An infinite planar polyene chain of CBr, with a cell of 4.7 bohr and model ions

The chain runs along x with period a = 4.7 bohr, and each cell holds C at (0, 0.65, 0), (1/2, −0.65, 0) and Br at (0, 4.2, 0), (1/2, −4.2, 0), given as (x/a, y, z) with y and z in bohr. The atoms are clamped model ions, with Z = 4, r_c = 0.74 for C, and Z = 7, r_c = 0.8 for Br. They repel as point charges, and attract an electron by −Z[erf(2r/r_c + 2) + erf(2r/r_c − 2)]/2r. Electrons, N = 22 per cell, move in all of three-dimensional space with kinetic energy p²/2 and repulsion 1/r (atomic units). Bound the ground-state energy per cell, e, in the limit of long periodic supercells.

Bounds are rounded outwards (lower ones down, upper ones up). Gaps and percentages come from the printed numbers.

From below. Replace the repulsion by erf(r/s)/r with s = 1.3, which is smaller and has a positive Fourier transform. Its energy then lies above its tangent at any reference charge (Onsager). Neutralize each ion by Gaussian clouds ∝ exp(−r²/w²), with the charges C 4 (w = 1.7); Br 7 (w = 1.7). The electrons become independent, and a cloud of charge q adds q erf(r/√(w² + s²))/r to its ion's potential, which makes it short-ranged:

r | 0.4 | 0.8 | 2 | 4
C | 1.1 | −0.94 | −0.37 | −0.0082
Br | 2.3 | −0.85 | −0.65 | −0.014

The constants per cell are −N/(s√π) = −9.548 for the electrons' self-energy, −26.835 for the clouds', and 3.577 from the leftover repulsions Σqq′ erfc(d/√(w² + w′² + s²))/d between sites at distance d. They come from these pairs, at unrounded d:

pair | d | number per cell | energy
C–C | 2.686 | 2 | 1.962
C–Br | 3.550 | 2 | 1.045
C–C | 4.700 | 2 | 0.102
Br–Br | 4.700 | 2 | 0.313
C–Br | 5.389 | 4 | 0.110
others | – | – | 0.045

Neumann walls can only lower the levels, so cut space at a centred tube of cross-section 18 × 10. Outside it the potential exceeds −0.0043, so nothing there lies below the Fermi level, −0.0232. Each screened ion's potential is negative from the walls on, so adding its mirror images lowers the potential inside and makes it periodic. Those bands are certified with 4129 cosine and plane waves, where a Schur complement for the others costs 0.0082, and on 22 k-points, where concavity in k costs 0.010. With both allowances they sum to at least −8.903, and the occupied ones, with all but the farthest waves' part of that complement, are:

band | parity | near k = 0 | sampled range | electrons | energy
1 | even in z | −0.937 | −0.937 to −0.773 | 2 | −1.746
2 | even in z | −0.822 | −0.822 to −0.748 | 2 | −1.569
3 | even in z | −0.753 | −0.753 to −0.637 | 2 | −1.409
4 | even in z | −0.447 | −0.621 to −0.433 | 2 | −0.991
5 | even in z | −0.305 | −0.394 to −0.296 | 2 | −0.689
6 | even in z | −0.153 | −0.388 to −0.153 | 2 | −0.589
7 | even in z | −0.043 | −0.315 to −0.039 | 2 | −0.392
8 | odd in z | −0.306 | −0.306 to −0.178 | 2 | −0.504
9 | even in z | −0.008 | −0.274 to −0.008 | 1.82 | −0.333
10 | odd in z | −0.258 | −0.258 to −0.173 | 2 | −0.434
11 | odd in z | −0.173 | −0.173 to −0.022 | 1.82 | −0.227
12 | even in z | 0.024 | −0.032 to 0.043 | 0.36 | −0.010
The energies total −8.893. Concavity, the farthest waves and rounding take off another 0.010.

From above. Take Bloch orbitals that vanish on the walls (3695 waves, periodic parts frozen around each of 8 k-points). Confining the electric field to the tube can only raise its energy (Thomson), which bounds the electrostatics by an Ewald sum over mirror images, whose cores only repel. The freezing damps exchange at separation r by no more than a factor 1 − (r/20)², and what lies beyond is negative and dropped.

trial state | kinetic | ions and Hartree ≤ | exchange ≤ | e ≤ | time
unpolarized | 14.169 | −41.018 | −7.502 | −34.35 | 23 s

The lower bound depends on the clouds as follows, each with its own s. The sums list the three constants in the order above, and gaps are relative to the trial state's exchange energy.

clouds | s | constants + bands | e ≥ | gap to −34.35, over 7.502 | time
points (w = 0) | 2.1 | −5.911 − 34.926 + 1.156 − 7.969 | −47.65 | 177% | 18 s
C 4 (w = 1.7); Br 7 (w = 1.7) | 1.3 | −9.548 − 26.835 + 3.577 − 8.903 | −41.71 | 98% | 16 s
C 2.2 (w = 1.4) + 1.8 (w = 1.9); Br 7 (w = 1.7) | 1.3 | −9.548 − 27.077 + 3.367 − 8.454 | −41.72 | 98% | 17 s

At fixed clouds, s trades two losses, measured here in the best trial state: the dropped repulsion erfc(r/s)/r, mirror images included, and the energy of the density's fluctuations about its mean.

s | dropped repulsion | fluctuations | constants + bands | e ≥
0.59 | 0.633 | 14.1 | −21.038 − 29.628 + 2.419 − 2.633 | −50.88
0.91 | 1.55 | 7.27 | −13.640 − 28.532 + 2.819 − 4.462 | −43.82
1.3 | 3.23 | 3.93 | −9.548 − 26.835 + 3.577 − 8.903 | −41.71
1.6 | 4.92 | 2.67 | −7.758 − 25.397 + 4.382 − 13.582 | −42.36
2 | 7.63 | 1.72 | −6.206 − 23.453 + 5.777 − 20.722 | −44.61

The walls can also be moved in. The spreads are the electrons' uncertified rms y and z.

tube | potential outside ≥ | e ≥ (Neumann) | spread | e ≤ (Dirichlet) | spread
14 × 6 | −0.36 | −43.68 | some at the floor | −33.33 | 3.51, 1.06
16 × 8 | −0.046 | −41.81 | some at the floor | −34.21 | 3.56, 1.17
18 × 10 | −0.0043 | −41.71 | 3.59, 1.19 | −34.35 | 3.59, 1.21

So −41.71 ≤ e ≤ −34.35, a gap of 0.335 per electron. Per cell it is 98% of the trial exchange energy and 21% of the upper bound's size. Narrowing the tube to 14 × 6 costs 1.97 below and 1.02 above, and there the proved floor outside, which is not sharp, limits the Fermi level. At s = 1.3 the two losses make up 43.9% and 53.4% of the gap, and the band sum's allowances 0.2%, which leaves 2.5% for the rest.